Carrying a lower bound's operators from one geometry to the next: the out-of-plane π electrons of formyl cyanide with its C3–N bond stretched to 2.40 Å

Formyl cyanide (C₂HNO, SMILES O=CC#N, with its heavy atoms numbered from the left), with its C3–N bond stretched from 1.14 to 2.40 Å. Bond lengths in Å: O–C2 1.20; C2–C3 1.45. We keep 4 electrons in 4 delocalized RHF/6-31G* orbitals, named by their main parts, and freeze the other 24. Filled in the mean field: 1 = p(O) + p(C2) + p(C3), 2 = p(O) − p(C3). Empty: 3 = p(N), 4 = p(O) − p(C2) + p(C3).

Let a_p and b_p remove an up and a down electron from orbital p, and E_pq = a_p†a_q + b_p†b_q. Then H = Σ h_pq E_pq + ½ Σ (pq|rs) (E_pq E_rs − δ_qr E_ps) is defined by these rounded integrals, with h_pq = h_qp and (pq|rs) = (qp|rs) = (rs|pq). Any others are set to zero. That can drop small repulsion integrals, apart from their mean field, which we add to h. With that and the rounding, this H is only a model of the active space. Energies are in millihartree.
h11 = −1665, h22 = −1372, h33 = −680, h44 = −1220, h12 = −58, h13 = 10, h14 = −1, h23 = −102, h24 = −58, h34 = −53
(11|11) = 512, (11|22) = 349, (11|33) = 138, (11|44) = 470, (22|22) = 432, (22|33) = 203, (22|44) = 367, (33|33) = 698, (33|44) = 155, (44|44) = 508
(12|12) = 99, (13|13) = 4, (14|14) = 113, (23|23) = 18, (24|24) = 80, (34|34) = 8
(11|12) = 95, (11|13) = 8, (11|14) = 24, (11|23) = 40, (11|24) = 80, (11|34) = 34, (22|12) = −37, (22|13) = −9, (22|14) = 27, (22|23) = 39, (22|24) = −49, (33|12) = −29, (33|13) = 7, (33|14) = 2, (33|23) = −74, (33|24) = −26, (33|34) = −41, (44|12) = 29, (44|13) = −6, (44|14) = −46, (44|23) = 40, (44|24) = 42, (44|34) = 29
(12|13) = 17, (12|14) = 53, (12|24) = 78, (12|34) = 16, (13|14) = 15, (13|23) = −2, (13|24) = 12, (14|23) = 5, (14|24) = 17, (14|34) = −2, (23|24) = −2, (23|34) = 7, (24|34) = 18

E₀ is the lowest energy of this finite-basis H for 4 electrons with total spin 0. ⟨H⟩ is linear in the moments γ_pq = ⟨E_pq⟩ and Γ(pq|rs) = ⟨E_pq E_rs⟩ − δ_qr γ_ps, the spin-free one- and two-electron reduced density matrices (RDMs). As H is real, we can take the state to be real, with γ_pq = γ_qp and Γ(pq|rs) = Γ(rs|pq) = Γ(qp|sr). Minimizing ⟨H⟩ over all values of the moments that meet a chosen set of necessary conditions is a semidefinite program, and gives a lower bound (the variational 2-RDM method, or bootstrap).

Our operators are the excitations E_pq, the triplet excitations M_pq = √6 b_p†a_q, the singlet pairs S_pq = b_q a_p + b_p a_q, the triplet pairs T_pq = √6 a_q a_p, the hole pairs S† and T†, and c_p = √2 a_p and c†. The square roots only clear fractions. Averaging a state over all directions of its spin leaves γ and Γ unchanged, so we always do so, for trial states too. Then γ and Γ determine the averages of our operators' products. Normal ordering gives
⟨E_pq†E_rs⟩ = δ_pr γ_qs + Γ(qp|rs)
⟨M_pq†M_rs⟩ = 3δ_pr γ_qs − Γ(qp|rs) − 2Γ(qs|rp)
⟨S_pq†S_rs⟩ = Γ(pr|qs) + Γ(ps|qr)
⟨T_pq†T_rs⟩ = Γ(pr|qs) − Γ(ps|qr)

The N-representability conditions that we impose are:
- Sum rules, two for the number of electrons and one for the total spin: Σ γ_pp = 4, Σ_r Γ(pq|rr) = 3γ_pq and Σ_r Γ(pr|rq) = 0.
- Box bounds: 0 ≤ γ_pp ≤ 2, 0 ≤ Γ(pp|qq) ≤ 4, and any other γ is within ±1 and Γ within ±2.
- ⟨A†A⟩ ≥ 0 for each single operator A above.
- The square O†O has ⟨O†O⟩ ≥ 0 for every real combination O of the operators in a chosen basis, so that their moment matrix ⟨A†B⟩ is positive semidefinite. It has a block for each type of operator, and the constant 1 counts as type E. Complete blocks give the P (S, T), Q (S†, T†) and G (E, M) conditions.

This H is small enough to diagonalize, so we do that first. To make a trial state, we take the main kets of the exact lowest state, and optimize and round their amplitudes. This trial state, which we don't normalize, gives an upper bound. In its kets, pq creates the singlet pair a_p†b_q† + a_q†b_p†, and pp creates a_p†b_p†.
ψ = 200|11 22⟩ − 21|22 44⟩ − 18|11 44⟩ − 7|11 23⟩ − 5|11 33⟩ + 5|12 44⟩ − 5|13 24⟩ − 5|14 22⟩ − 4|22 34⟩ − 2|14 23⟩ + 2|23 44⟩
Its energy is U ≈ −3953.611, and its correlation energy, counted from its first ket, is 22. The orbitals hold 1.97, 1.98, 0.01 and 0.04 electrons. By the gap we mean U minus the lower bound, and by a gain or loss a rise or fall of the lower bound. We also solve with complete blocks beforehand, and use that bound and E₀ to judge our progress and decide when to stop.

We start with the operators that act only within orbitals {1, 4} or {2, 3}:
Complete blocks: c, c†
Block E: 1, E11, E14, E22, E23, E32, E33, E41, E44
Block M: M11, M14, M22, M23, M32, M33, M41, M44
Block S: all but S12, S13, S24 and S34
Block S†: all but S12†, S13†, S24† and S34†
Block T: T14, T23
Block T†: T14†, T23†
The bound is then −6772.

At each step we look for single operators or small groups that would rule out the current minimizer, and shortlist them, mainly by cheap estimates that use ψ. We try each candidate by solving again, and keep the one that raises the bound most per operator. Those that we show or work through are picked afterwards: the winner, and a sample that favours large gains and violations. Choices are made before rounding, and ties or very near ties are broken arbitrarily. Gains, losses and computed bounds follow from the rounded gaps, so a very small gain or loss shows as zero. Moments, matrix entries, weights and other diagnostics are each rounded from unrounded values, so they can disagree in the last digits, or show as zero when small. Numbers are computed in floating point unless they are called proved. Proved bounds are rounded outwards, and the windows between them come from the printed numbers, as do percentages. By the minimizer we mean the optimal moments, taken near their analytic centre if they aren't unique.

The dual solution is a certificate: it writes ⟨H⟩ as the bound plus nonnegative terms, such as weighted squares. A term's slack is its value in ψ, so the slacks add up to the gap and show where the bound, or ψ, falls short. In a tight certificate, an operator's square can therefore have a large weight only if the operator nearly annihilates ψ. A certificate's split into squares isn't unique, so squares that we quote in different places can come from different splits.

Step 1. The gap is 2818. We try 31 candidates, and show 9.
Slack in each block or other part of the certificate, leaving out any that rounds to zero: box bounds 2809, E 3, M 4, S 2.
(a) The minimizer has Γ(14|42) = −2 (0.01 in ψ; coefficient 34 in ⟨H⟩, counting every term with this moment), Γ(12|44) = −2 (−0.02 in ψ; coefficient 58 in ⟨H⟩), γ22 = 1.93, γ44 = 0.06, Γ(11|22) = 3.83, Γ(12|21) = −1.92 and Γ(44|44) = 0.06. For O = M12 − M44,
⟨O†O⟩ = [3γ22 − 2Γ(11|22) − Γ(12|21)] + [3γ44 − 3Γ(44|44)] + 2[Γ(12|44) + 2Γ(14|42)] = 0.05 + 0.00 − 12.00 = −11.95, against 0.1 in ψ.
Adding M12 would constrain Γ(11|12), Γ(12|22), Γ(11|24), Γ(12|14) and 7 more, whose box-bound terms have slack 272 + 256 + 243 + 212 + 505 = 1488. It gains 1337.
(b) The minimizer has Γ(23|43) = −2 (0.00 in ψ; coefficient 14 in ⟨H⟩), Γ(22|44) = 0.03, Γ(24|42) = −0.01 and Γ(33|33) = 0.01. For O = S24 + S33,
⟨O†O⟩ = [Γ(22|44) + Γ(24|42)] + 2Γ(33|33) + 4Γ(23|43) = 0.02 + 0.02 − 8.00 = −7.96, against 0.03 in ψ.
Adding S24 would constrain Γ(22|24), Γ(12|14), Γ(22|34), Γ(12|44) and 4 more, whose box-bound terms have slack 331 + 212 + 70 + 38 + 120 = 771. It gains 816.
(c) The minimizer has Γ(23|43) = −2 (0.00 in ψ; coefficient 14 in ⟨H⟩) and Γ(13|44) = 2 (0.00 in ψ; coefficient −12 in ⟨H⟩). For A = M34, B = M14 and C = M23,
⟨A†A⟩ = 3γ44 − 2Γ(33|44) − Γ(34|43) = 0.08
⟨A†B⟩ = −2Γ(13|44) − Γ(14|43) = −6, ⟨B†B⟩ = 3γ44 − 2Γ(11|44) − Γ(14|41) = 0.14
⟨A†C⟩ = −3Γ(23|43) = 6, ⟨B†C⟩ = −2Γ(12|34) − Γ(14|32) = 0.10, ⟨C†C⟩ = 3γ33 − 2Γ(22|33) − Γ(23|32) = 0.08
So O = A + 0.7B − 0.7C has ⟨O†O⟩ = −17, against 0.1 in ψ.
Adding M34 would constrain Γ(33|34), Γ(24|33), Γ(22|34), Γ(11|34) and 8 more, whose box-bound terms have slack 248 + 181 + 70 + 65 + 205 = 769. It gains 554.
Gains from other candidates: E21 → 1103; E42 → 837; E43 → 542; M21 → 1051; M24 → 938; S24† → 828.
We keep M12. Since M12 puts an electron into the nearly full orbital 1, it nearly annihilates ψ, and its square averages to only 0.075 there. The new certificate has M12 in the square of M12 − 0.63 M14 − 0.39 M11 − 0.24 M41 + …, with weight 73, and its cross terms with M12 supply 92 of the coefficient 106 of Γ(12|41) in ⟨H⟩.

Step 2. The gap is 1481. We try 36 candidates, and show 10.
Slack by part: box bounds 1338, single operators 1, E 10, M 64, S 37, S† 10, c 21.
Terms with most slack, taking at most one from each block: 127(2 − Γ(33|34)) has 254; 122(2 + Γ(24|44)) has 244; 74(2 + Γ(12|44)) has 146.
(a) The minimizer has Γ(23|42) = 2 (−0.01 in ψ; coefficient −4 in ⟨H⟩), Γ(24|44) = −2 (0.00 in ψ; coefficient 84 in ⟨H⟩), γ33 = 0.49, γ34 = 0, γ44 = 0.65, Γ(23|32) = 0.32, Γ(23|44) = 0.00, Γ(24|42) = −0.43 and Γ(44|44) = 0.58. For O = E24 − 0.7 E23 + 0.6 E44,
⟨O†O⟩ = [γ44 + Γ(24|42)] + 0.49[γ33 + Γ(23|32)] + 0.36[γ44 + Γ(44|44)] − 1.4[γ34 + Γ(23|42)] + 1.2Γ(24|44) − 0.84Γ(23|44) = 0.22 + 0.40 + 0.44 − 2.80 − 2.40 + 0.00 = −4.14, against 0.06 in ψ.
Adding E24 would constrain Γ(24|44), Γ(22|24), Γ(14|24), Γ(11|24) and 2 more, whose box-bound terms have slack 244 + 120 + 66 + 56 + 26 = 512. It gains 556.
(b) The minimizer has Γ(33|34) = 2 (0.00 in ψ; coefficient −82 in ⟨H⟩) and Γ(13|44) = 2 (0.00 in ψ; coefficient −12 in ⟨H⟩). For A = M43, B = M33 and C = M41,
⟨A†A⟩ = 3γ33 − 2Γ(33|44) − Γ(34|43) = 1.31
⟨A†B⟩ = −3Γ(33|34) = −6, ⟨B†B⟩ = 3γ33 − 3Γ(33|33) = 1.34
⟨A†C⟩ = 3γ13 − 2Γ(13|44) − Γ(14|43) = −8.20, ⟨B†C⟩ = −2Γ(13|34) − Γ(14|33) = −1.26, ⟨C†C⟩ = 3γ11 − 2Γ(11|44) − Γ(14|41) = 3.84
So O = A + 0.7B + 0.7C has ⟨O†O⟩ = −17, against 2.9 in ψ.
Adding M43 would constrain Γ(33|34), Γ(22|34), Γ(11|34), Γ(13|41) and 6 more, whose box-bound terms have slack 254 + 80 + 56 + 50 + 140 = 580. It gains 420.
(c) The minimizer has Γ(22|24) = 2 (0.00 in ψ; coefficient −98 in ⟨H⟩), γ22 = 1.52, γ24 = −0.49, Γ(22|22) = 1.13 and Γ(22|44) = 1.12. For O = M24 + 0.9 M22,
⟨O†O⟩ = [3γ44 − 2Γ(22|44) − Γ(24|42)] + 0.81[3γ22 − 3Γ(22|22)] + 1.8[3γ24 − 3Γ(22|24)] = 0.14 + 0.95 − 13.45 = −12.36, against 0.1 in ψ.
Adding M24 would constrain Γ(24|44), Γ(12|44), Γ(22|24), Γ(22|34) and 4 more, whose box-bound terms have slack 244 + 146 + 120 + 80 + 149 = 739. It gains 687.
Gains from other candidates: E34 → 450; M34 → 384; S24 → 577; S13† → 250; S24† → 490; T12 and T24 → 180; T13† → 144.
We keep M24. Since M24 puts an electron into the nearly full p(O) − p(C3), it nearly annihilates ψ, and its square averages to only 0.052 there. The new certificate has M24 in the square of M22 − 0.86 M14 + 0.82 M11 + 0.58 M24 − 0.19 M41 + …, with weight 52, and its cross terms with M24 supply all of the coefficient 34 of Γ(14|24) in ⟨H⟩.

In tables, O combines the new operators, and perhaps some already in the basis, so that its square has a negative average at the minimizer.

Steps 3 to 12, showing only what we keep:
step | gap | add | O | ⟨O†O⟩ | in ψ | gain
3 | 794 | S34 | S33 − S34 | −7.9 | 0.01 | 476
4 | 318 | E21 | E21 − 0.8 E33 | −2.5 | 0.03 | 123
5 | 195.3 | E24 | E24 − 0.8 E33 + 0.5 E11 | −2.2 | 1.0 | 86.1
6 | 109.2 | E34 | E23 + E34 | −3.2 | 0.05 | 41.4
7 | 67.8 | M13 | M13 + 0.7 M32 | −6.4 | 2.9 | 31.2
8 | 36.6 | M21 | M11 − 0.8 M21 | −0.49 | 0.030 | 15.9
9 | 20.72 | S12†, S34† | S11† + S12† + 0.4 S34† + 0.2 S44† | −0.40 | 0.23 | 9.24
10 | 11.48 | E42 | E24 + 0.5 E21 + 0.3 E11 − 0.3 E22 + 0.2 E42 | −0.033 | 0.040 | 3.15
11 | 8.33 | E13 | E13 + 0.6 E24 + 0.3 E42 | −0.080 | 0.087 | 1.45
12 | 6.88 | S13†, S24† | S24† + 0.8 S13† − 0.8 S22† − 0.1 S44† | −0.081 | 0.015 | 1.80

With 14 operators added, the gap is 5.08. We stop here, and accept this gap against the 2.124 that complete blocks would leave. We try removing each operator in turn, and drop 14 that add little. We keep these, with a gap of 5.18:
Complete blocks: S†
Block E: all but E12, E31, E33 and E43
Block M: all but M13, M31, M34, M42, M43 and M44
Block S: all but S12, S13, S14 and S24
Block T†: T14†, T23†

The sum-of-squares certificate for the conditions that we chose, rounded to rational numbers and verified in exact arithmetic, proves E₀ ≥ −3958.80. These are some of its main squares:
weight | operator | slack
143 | E44 + 0.68 E11 + 0.5 E22 − 2.34 + … | 1.8
104 | S11† + 0.54 S12† + 0.25 S22† + 0.22 S24† + … | 0.2
70 | S44 + 0.13 S22 + 0.11 S11 + 0.11 S23 + … | 0.8
42 | E24 + 0.45 E13 + 0.39 E21 + 0.31 E14 + … | 0.8
The sum E11 + E22 + E44 counts the electrons in orbital 1, p(O) − p(C3) and orbital 4 together, and that number fluctuates much less than its parts: its variance is 0.0076 in ψ, against 0.082 for E44 alone.
To see why S44 and S11 go together, note that S44|22 44⟩ = S11|11 22⟩. These kets have amplitudes −21 and 200 in ψ, so they cancel in S44 + 0.1 S11. Its square averages to 0.037 in ψ, against 0.080 for S44 alone.

With the trial state, we have proved −3958.80 ≤ E₀ ≤ −3953.61, a window of 5.19, or 24% of ψ's correlation energy. Our earlier diagonalization gave E₀ ≈ −3953.84, so the lower bound is off by 4.96 and the upper by 0.23.

The next geometry: the out-of-plane π electrons of formyl cyanide with its C3–N bond stretched to 2.00 Å. The orbitals are now 1 = p(O) + p(C2) + p(C3), 2 = p(O) − p(C3) − p(N), 3 = p(N), 4 = p(O) − p(C2) + p(C3). We number each geometry's orbitals to match the last as well as we can, by their names, integrals and mean-field density, and carry each operator over by those numbers. H now has these integrals:
h11 = −1646, h22 = −1340, h33 = −828, h44 = −1196, h12 = −56, h13 = 19, h14 = −5, h23 = −153, h24 = −34, h34 = −94
(11|11) = 507, (11|22) = 331, (11|33) = 177, (11|44) = 467, (22|22) = 408, (22|33) = 275, (22|44) = 348, (33|33) = 622, (33|44) = 204, (44|44) = 497
(12|12) = 91, (13|13) = 15, (14|14) = 112, (23|23) = 58, (24|24) = 71, (34|34) = 33
(11|12) = 93, (11|13) = 15, (11|14) = 23, (11|23) = 68, (11|24) = 67, (11|34) = 68, (22|12) = −37, (22|13) = −14, (22|14) = 27, (22|23) = 48, (22|24) = −51, (22|34) = −8, (33|12) = −36, (33|13) = 12, (33|23) = −114, (33|24) = −15, (33|34) = −77, (44|12) = 35, (44|13) = −11, (44|14) = −41, (44|23) = 63, (44|24) = 29, (44|34) = 58
(12|13) = 31, (12|14) = 48, (12|23) = 6, (12|24) = 71, (12|34) = 34, (13|14) = 31, (13|23) = −7, (13|24) = 23, (13|34) = 3, (14|23) = 10, (14|24) = 21, (14|34) = −4, (23|24) = −6, (23|34) = 27, (24|34) = 30

As before, we first diagonalize H, solve with complete blocks, and make a trial state:
ψ = 200|11 22⟩ − 26|11 23⟩ − 25|11 33⟩ − 23|22 44⟩ − 14|11 44⟩ − 11|13 24⟩ − 9|22 34⟩ − 6|14 22⟩ + 5|12 44⟩ − 5|14 23⟩ + 5|23 44⟩ + 4|11 34⟩ + 4|33 44⟩ − 3|22 33⟩
Its energy is U ≈ −3948.003, and its correlation energy, counted from its first ket, is 33. The orbitals hold 1.95, 1.92, 0.08 and 0.05 electrons.

With the same 41 operators, the bound is −3958.91 and the gap is 10.91. This is what removing some of them would lose, for the last H and for this one:
operator | loss before | loss now
E13 | 0.86 | 1.91
E44 | 8.19 | 25.6
M11 | 0.48 | 0.64
M12 | 0.84 | 2.09
M14 | 0.63 | 1.63
M23 | 0.75 | 2.00
M33 | 0.46 | 0.27
S14† | 6.01 | 60.9
T14† | 0.75 | 1.91

Step 1. The gap is 10.91. We try 21 candidates.
Slack by part: single operators 0.1, E 6.4, M 0.9, S 1.2, S† 2.1, T† 0.2.
Terms with most slack: the square of E44 + 0.55 E11 + 0.49 E23 − 1.95 + … with weight 90 has 3.8; the square of S14† − 0.63 S12† − 0.51 S11† + 0.38 S22† + … with weight 77 has 1.1; the square of S44 + 0.41 S23 + 0.24 S34 + 0.19 S22 + … with weight 36 has 1.0.
The off-diagonal moments that lower the minimizer's energy most, relative to ψ, are Γ(24|24) = −0.25 (−0.13 in ψ; coefficient 71 in ⟨H⟩), Γ(23|33) = 0.056 (0.031 in ψ; coefficient −228 in ⟨H⟩) and Γ(11|34) = −0.045 (−0.011 in ψ; coefficient 136 in ⟨H⟩).
As a check, we then solve for each operator not yet in block E, with these gains: E12 → 2.99; E31 → 1.54; E33 → 0.00; E43 → 0.97.
And for each not yet in block M: M13 → 0.02; M31 → 0.07; M34 → 1.21; M42 → 0.04; M43 → 0.07; M44 → 0.00.
And for each not yet in block S: S12 → 1.26; S13 → 0.31; S14 → 0.05; S24 → 0.57.
And for each not yet in block T†: T12† → 0.00; T13† → 0.44; T24† → 0.01; T34† → 0.01.
The best of these is also the best of our candidates. We keep E12. The new certificate has E12 in the square of E44 + 0.92 E11 + 0.79 E34 + 0.58 E12 − 2.1 + …, with weight 63, and its cross terms with E12 supply 58 of the coefficient 68 of Γ(12|43) in ⟨H⟩.

With 1 operator added, the gap is 7.92. We stop here, and accept this gap against the 3.32 that complete blocks would leave. We try removing each operator in turn, and drop T14† and T23†, which add little. The gap is then 7.93.

The sum-of-squares certificate for the conditions that we chose, rounded to rational numbers and verified in exact arithmetic, proves E₀ ≥ −3955.94. These are some of its main squares:
weight | operator | slack
114 | S33 − 0.55 S23 − 0.24 S34 + 0.07 S22 + … | 0.2
104 | E44 + 0.82 E11 + 0.63 E34 − 2.04 + … | 2.2
98 | S11† + 0.61 S12† + 0.24 S22† + 0.17 S44† + … | 0.3
49 | S44 + 0.34 S23 + 0.15 S34 + 0.15 S22 + … | 0.8
Note that S33|11 33⟩ = S22|11 22⟩. These kets have amplitudes −25 and 200 in ψ, so they cancel in S33 + 0.12 S22. Its square averages to 0.0014 in ψ, against 0.060 for S33 alone.

With the trial state, we have proved −3955.94 ≤ E₀ ≤ −3948.00, a window of 7.94, or 24% of ψ's correlation energy. Our earlier diagonalization gave E₀ ≈ −3948.28, so the lower bound is off by 7.66 and the upper by 0.28.

The next geometry: the out-of-plane π electrons of formyl cyanide with its C3–N bond stretched to 1.50 Å. The orbitals are now 1 = p(O) + p(C2) + p(C3), 2 = p(O) − p(C3) − p(N), 3 = p(O) − p(C2) − p(C3) + p(N), 4 = p(O) − p(C2) + p(C3) − p(N). H now has these integrals:
h11 = −1599, h22 = −1310, h33 = −1142, h44 = −1095, h12 = −45, h13 = 11, h14 = −20, h23 = −117, h24 = 19, h34 = −94
(11|11) = 510, (11|22) = 277, (11|33) = 310, (11|44) = 412, (22|22) = 402, (22|33) = 375, (22|44) = 340, (33|33) = 409, (33|44) = 355, (44|44) = 429
(12|12) = 66, (13|13) = 67, (14|14) = 87, (23|23) = 116, (24|24) = 67, (34|34) = 136
(11|12) = 91, (11|13) = 35, (11|14) = 22, (11|23) = 90, (11|24) = 20, (11|34) = 131, (22|12) = −46, (22|13) = −8, (22|14) = 18, (22|23) = −18, (22|24) = −32, (22|34) = −76, (33|12) = −18, (33|13) = 8, (33|23) = −56, (33|24) = 21, (33|34) = −53, (44|12) = 13, (44|13) = −23, (44|14) = −25, (44|23) = 45, (44|24) = −21, (44|34) = 51
(12|13) = 45, (12|14) = 27, (12|23) = 29, (12|24) = 39, (12|34) = 73, (13|14) = 61, (13|23) = −6, (13|24) = 46, (13|34) = 11, (14|23) = 27, (14|24) = 11, (14|34) = −8, (23|24) = −45, (23|34) = 78, (24|34) = 17

As before, we first diagonalize H, solve with complete blocks, and make a trial state:
ψ = 200|11 22⟩ − 51|11 33⟩ + 19|11 34⟩ − 19|22 44⟩ − 16|11 23⟩ − 16|22 33⟩ + 15|12 34⟩ − 15|22 34⟩ − 13|11 44⟩ + 10|33 44⟩ + 6|14 23⟩ − 4|14 22⟩ − 3|13 22⟩ + 3|23 44⟩ + 2|14 33⟩ + 2|24 33⟩
Its energy is U ≈ −4006.119, and its correlation energy, counted from its first ket, is 76. The orbitals hold 1.93, 1.82, 0.18 and 0.07 electrons.

With the same 40 operators, the bound is −4023.09 and the gap is 16.97. This is what removing some of them would lose, for the last H and for this one:
operator | loss before | loss now
E22 | 1.26 | 4.71
E42 | 4.34 | 8.06
E44 | 16.20 | 6.51
M14 | 1.43 | 1.34
M22 | 0.35 | 0.43
M33 | 0.43 | 0.40
S12† | 9.75 | 21.4
S13† | 1.99 | 15.9
S14† | 1.83 | 12.63

Step 1. The gap is 16.97. We try 13 candidates, and show 9.
Slack by part: E 9.3, M 1.2, S 2.3, S† 4.2.
Terms with most slack: the square of E23 + 0.77 E44 − 0.62 E13 − 1.22 + … with weight 45 has 4.5; the square of S12† + 0.74 S11† + 0.39 S34† + 0.24 S13† + … with weight 78 has 3.1.
(a) The minimizer has Γ(14|34) = 0.09 (0.00 in ψ; coefficient −16 in ⟨H⟩) and γ24 = 0.03 (−0.01 in ψ; coefficient 38 in ⟨H⟩). For A = E14, B = E12, C = E43 and D = E13,
⟨A†A⟩ = γ44 + Γ(14|41) = 0.033
⟨A†B⟩ = γ24 + Γ(12|41) = 0.020, ⟨B†B⟩ = γ22 + Γ(12|21) = 0.14
⟨A†C⟩ = Γ(14|34) = 0.087, ⟨B†C⟩ = Γ(12|34) = −0.101, ⟨C†C⟩ = γ33 + Γ(34|43) = 0.28
⟨A†D⟩ = γ34 + Γ(13|41) = 0.035, ⟨B†D⟩ = γ23 + Γ(12|31) = −0.03, ⟨C†D⟩ = Γ(13|34) = 0.02, ⟨D†D⟩ = γ33 + Γ(13|31) = 0.12
So O = A − 0.4B − 0.4C − 0.3D has ⟨O†O⟩ = −0.030, against 0.046 in ψ.
Adding E43 gains 6.43.
(b) The minimizer has Γ(13|24) = −0.371 (−0.19 in ψ; coefficient 92 in ⟨H⟩), Γ(11|22) = 3.39, Γ(12|21) = −1.64, Γ(12|22) = −0.03, Γ(14|23) = 0.003, Γ(22|22) = 1.72, Γ(23|24) = 0.223, Γ(33|44) = 0.084 and Γ(34|43) = 0.032. For O = S34 + 0.2 S12 − 0.1 S22,
⟨O†O⟩ = [Γ(33|44) + Γ(34|43)] + 0.04[Γ(11|22) + Γ(12|21)] + 0.02Γ(22|22) + 0.4[Γ(13|24) + Γ(14|23)] − 0.4Γ(23|24) − 0.08Γ(12|22) = 0.1160 + 0.0700 + 0.0344 − 0.1472 − 0.0892 + 0.0024 = −0.0136, against 0.032 in ψ.
Adding S12 gains 4.44.
Gains from other candidates: E31 → 4.52; M13 → 0.16; M34 → 1.67; M43 → 0.95; S13 → 0.23; S14 → 0.06; S24 → 0.78.
We keep E43. The new certificate has E43 in the square of E34 + 0.82 E23 + 0.8 E11 + 0.4 E43 − 1.14 + …, with weight 104, and its cross terms with E43 supply 67 of the coefficient 262 of Γ(11|34) in ⟨H⟩.

Step 2. The gap is 10.54. We try 18 candidates, and show 10.
Terms with most slack: the square of E23 − 0.94 E24 − 0.94 E13 − 1.25 + … with weight 45 has 4.4; the square of M11 − 0.55 M14 + 0.41 M12 + 0.28 M33 + … with weight 57 has 1.4; the square of S11† + 0.55 S12† − 0.55 S14† + 0.26 S34† + … with weight 92 has 0.9.
(a) The minimizer has Γ(11|44) = 0.040 (0.062 in ψ) and Γ(13|42) = 0.038 (0.027 in ψ; coefficient 92 in ⟨H⟩). For A = T14, B = T23 and C = T13,
⟨A†A⟩ = Γ(11|44) − Γ(14|41) = 0.081
⟨A†B⟩ = Γ(12|43) − Γ(13|42) = −0.074, ⟨B†B⟩ = Γ(22|33) − Γ(23|32) = 0.124
⟨A†C⟩ = Γ(11|34) − Γ(13|41) = −0.159, ⟨B†C⟩ = Γ(12|33) − Γ(13|32) = 0.014, ⟨C†C⟩ = Γ(11|33) − Γ(13|31) = 0.46
So O = A + 0.5B + 0.3C has ⟨O†O⟩ = −0.012, against 0.013 in ψ.
Adding T13, T14 and T23 gains 0.02.
(b) The minimizer has Γ(13|24) = −0.35 (−0.19 in ψ; coefficient 92 in ⟨H⟩). For A = E24, B = E31, C = E32 and D = E42,
⟨A†A⟩ = γ44 + Γ(24|42) = 0.052
⟨A†B⟩ = Γ(13|24) = −0.346, ⟨B†B⟩ = γ11 + Γ(13|31) = 1.78
⟨A†C⟩ = Γ(23|24) = 0.18, ⟨B†C⟩ = γ12 + Γ(13|32) = −0.01, ⟨C†C⟩ = γ22 + Γ(23|32) = 1.77
⟨A†D⟩ = Γ(24|24) = −0.17, ⟨B†D⟩ = Γ(13|42) = 0.04, ⟨C†D⟩ = Γ(23|42) = −0.02, ⟨D†D⟩ = γ22 + Γ(24|42) = 1.77
So O = A + 0.2B − 0.1C + 0.1D has ⟨O†O⟩ = −0.047, against 0.022 in ψ.
Adding E31 gains 5.68.
Gains from other candidates: M13 → 0.18; M13 and M31 → 0.76; M31 → 0.03; M34 and M43 → 0.84; M42 → 0.20; S12 → 1.03; S12, S13 and S24 → 4.66; S24 → 0.22.
We keep E31. Note that E24|12 34⟩ = −E31|11 22⟩ and E24|14 23⟩ = −E31|11 22⟩. In ψ, |12 34⟩, |14 23⟩ and |11 22⟩ have amplitudes 15, 6 and 200, so they cancel in E24 + 0.1 E31. Its square averages to 0.027 in ψ, against 0.048 for E24 alone. The new certificate has E31 in the square of E24 + 0.8 E13 + 0.24 E31 + 0.82 + …, with weight 63, and its cross terms with E31 supply 30 of the coefficient 92 of Γ(13|24) in ⟨H⟩.

With 2 operators added, the gap is 4.86. We stop here, and accept this gap against the 2.264 that complete blocks would leave. We try removing each operator in turn, and drop M33, which adds little. The gap is then 4.89.

The sum-of-squares certificate for the conditions that we chose, rounded to rational numbers and verified in exact arithmetic, proves E₀ ≥ −4011.01. These are some of its main squares:
weight | operator | slack
125 | E34 + 0.78 E11 + 0.57 E23 − 0.95 + … | 0.44
94 | S11† + 0.63 S12† + 0.21 S34† + 0.18 S13† + … | 0.26
92 | E24 − 0.66 E23 + 0.45 E13 + 0.85 + … | 0.62
32 | S22† − 0.51 S12† + 0.25 S23† + 0.24 S33† + … | 0.18
Note that S11†|22 34⟩ = 2 S34†|11 22⟩. These kets have amplitudes −15 and 200 in ψ, so they cancel in S11† + 0.15 S34†. Its square averages to 0.063 in ψ, against 0.10 for S11† alone.

With the trial state, we have proved −4011.01 ≤ E₀ ≤ −4006.11, a window of 4.90, or 6.4% of ψ's correlation energy. Our earlier diagonalization gave E₀ ≈ −4006.40, so the lower bound is off by 4.61 and the upper by 0.29.

The next geometry: the out-of-plane π electrons of formyl cyanide. The orbitals are now 1 = p(O) − p(C3) − p(N), 2 = p(O) + p(C2) + p(C3) + p(N), 3 = p(O) − p(C2) − p(C3) + p(N), 4 = p(O) − p(C2) + p(C3) − p(N). H now has these integrals:
h11 = −1454, h22 = −1582, h33 = −1230, h44 = −1016, h12 = −27, h13 = −48, h14 = 27, h23 = 4, h24 = −29, h34 = −32
(11|11) = 429, (11|22) = 319, (11|33) = 342, (11|44) = 418, (22|22) = 452, (22|33) = 418, (22|44) = 342, (33|33) = 421, (33|44) = 374, (44|44) = 454
(12|12) = 114, (13|13) = 76, (14|14) = 95, (23|23) = 111, (24|24) = 50, (34|34) = 132
(11|12) = −64, (11|13) = −32, (11|14) = 12, (11|23) = 17, (11|24) = 12, (11|34) = −77, (22|12) = 92, (22|13) = 61, (22|14) = −16, (22|23) = 25, (22|24) = 13, (22|34) = 92, (33|12) = 50, (33|13) = 23, (33|23) = 4, (33|24) = −7, (33|34) = 59, (44|12) = −60, (44|13) = −27, (44|14) = −23, (44|23) = −32, (44|34) = −54
(12|13) = 62, (12|14) = 7, (12|23) = 41, (12|24) = 7, (12|34) = 107, (13|14) = −40, (13|23) = 27, (13|24) = 44, (13|34) = 61, (14|23) = 61, (14|24) = −23, (14|34) = −24, (23|24) = 39, (23|34) = −5, (24|34) = −8

As before, we first diagonalize H, solve with complete blocks, and make a trial state:
ψ = 500|11 22⟩ − 66|11 33⟩ − 60|22 33⟩ − 44|22 44⟩ + 29|22 34⟩ + 25|12 33⟩ + 25|12 34⟩ − 24|11 34⟩ − 23|11 44⟩ + 16|33 44⟩ − 13|12 44⟩ − 11|11 23⟩ − 11|13 22⟩ − 9|14 23⟩ − 6|11 24⟩ + 3|13 44⟩ + 3|24 33⟩
Its energy is U ≈ −4203.147, and its correlation energy, counted from its first ket, is 60. The orbitals hold 1.92, 1.93, 0.10 and 0.05 electrons.

With the same 41 operators, the bound is −4206.008 and the gap is 2.861. This is what removing some of them would lose, for the last H and for this one:
operator | loss before | loss now
E22 | 4.66 | 1.10
E24 | 14.03 | 3.98
M22 | 0.33 | 2.23
S11 | 0.54 | 0.19
S22 | 1.00 | 0.24
S33 | 0.94 | 0.21
S34 | 0.74 | 0.000
S14† | 0.51 | 0.52

Step 1. The gap is 2.861. We try 20 candidates, and show 7.
Slack by part: E 1.52, M 0.51, S 0.02, S† 0.81.
Terms with most slack: the square of E14 − 0.47 E44 − 0.4 E24 + 0.7 + … with weight 105 has 0.6; the square of S13† + 0.53 S12† + 0.31 S23† − 0.28 S11† + … with weight 38 has 0.5.
add | O | ⟨O†O⟩ | in ψ | gain
M13, M31, M42 | M14 − M24 − 0.8 M13 + 0.2 M31 − 0.2 M41 + 0.2 M42 | −0.16 | 0.053 | 0.907
M31, M42 | M14 − M24 − 0.13 M41 + 0.13 M42 + 0.1 M31 | −0.043 | 0.027 | 0.273
M34 | M11 − 0.9 M21 − 0.5 M12 − 0.4 M34 | −0.0048 | 0.018 | 0.194
S14 | S44 − 0.6 S14 + 0.6 S33 + 0.16 S11 + 0.15 S22 | −0.015 | 0.0089 | 0.166
T13, T14, T24 | T14 − 0.7 T24 − 0.6 T13 | −0.013 | 0.0042 | 0.132
T13, T23, T24 | T24 + 0.7 T13 + 0.7 T23 | −0.0067 | 0.0045 | 0.025
T13†, T23†, T24† | T23† + 0.7 T13† + 0.6 T24† | −0.013 | 0.0042 | 0.132
We keep M13, M31 and M42.

With 3 operators added, the gap is 1.954. We stop here, and accept this gap against the 0.912 that complete blocks would leave. We try removing each operator in turn, and drop S23 and S34, which add little. The gap is then 1.956.

The sum-of-squares certificate for the conditions that we chose, rounded to rational numbers and verified in exact arithmetic, proves E₀ ≥ −4205.103. These are some of its main squares:
weight | operator | slack
152 | E14 + 0.34 E23 − 0.3 E13 − 0.26 E24 + … | 0.53
116 | E34 − 0.8 E11 + 0.77 E21 + 1.26 + … | 0.20
31 | S11† + 0.94 S22† + 0.26 S33† + 0.2 S24† + … | 0.14
13 | M24 + 0.99 M23 + 0.8 M13 − 0.22 M32 + … | 0.07

With the trial state, we have proved −4205.103 ≤ E₀ ≤ −4203.147, a window of 1.956, or 3.3% of ψ's correlation energy. Our earlier diagonalization gave E₀ ≈ −4203.230, so the lower bound is off by 1.873 and the upper by 0.083.

Here is a summary, with the gap that each H has if we give it the final basis, or complete blocks:
C3–N in Å | gap at first | added | dropped | kept | gap then | with the final basis | with complete blocks
2.4 | 2818 | 14 | 14 | 41 | 5.18 | 8.69 | 2.124
2 | 10.91 | 1 | 2 | 40 | 7.93 | 16.34 | 3.32
1.5 | 16.97 | 2 | 1 | 41 | 4.89 | 4.26 | 2.264
1.14 | 2.861 | 3 | 2 | 42 | 1.956 | 1.956 | 0.912